Frustrating spins 1/2 on a ring of 4 linked triangles

All 12 sites have spin s = 1/2. H = Σ J Sᵢ·Sⱼ over 16 bonds:
J = 2 on 1–2, 2–3, 4–5, 5–6, 7–8, 8–9, 10–11, 11–12
J = 1 on 1–12, 3–4, 6–7, 9–10
J = x on 1–3, 4–6, 7–9, 10–12
As x rises from 0, bound the first point x* at which the ground state's total spin changes.

Bounds are rounded outwards (lower ones down, upper ones up), and the intercepts and slopes of the states' lines are rounded up.

Write H = A + xB. For x ≤ 0, Lieb–Mattis applies to the sublattices {1,3,5,7,9,11} and {2,4,6,8,10,12}, of spins 6×1/2 = 3 and 6×1/2 = 3, so S = 0. Let E be the lowest energy with S = 0, and F that of the other 6 sectors. Certified diagonalization (<0.1 s) gives, at x = 0:
S | multiplets | energy ≥ | slope ⟨B⟩ ≤
0 | 132 | −9.166 | 0.913
1 | 297 | −8.717 | 0.914
2 | 275 | −7.714 | 0.984
3 | 154 | −4.825 | 0.961
The 3 sectors left out have energy ≥ −1.725.

Split B into solvable pieces:
  S₁·S₃ ≥ −(1/2)×(1/2 + 1) = −0.75; likewise S₄·S₆, S₇·S₉ and S₁₀·S₁₂
So B ≥ −4×0.75 = −3. By Weyl, F ≥ −8.717 − 3x while E's state at x = 0 gives E ≤ −9.165 + 0.913x, so x* ≥ 0.448/3.913 ≥ 0.114.

E and F are concave, so they lie above their chords and below their states' lines ⟨A⟩ + x⟨B⟩. The spin holds while one of E's lines is under F's chords, and has changed once one of F's lines is under E's chords.
x = 2: E ≥ −7.734 with line −8.028 + 0.148x, and F ≥ −7.38 (S = 1) with line −7.255 − 0.061x.
  [0, 2] is safe: at worst, where two of E's lines meet at 1.137/0.765, −7.808 < −7.724.

So S = 0 for every x up to 2, and x* is larger, if it exists. Classical spins start to cant near 1.00. Further diagonalization finds a ground state with S = 0 at x = 3, 5 and 10.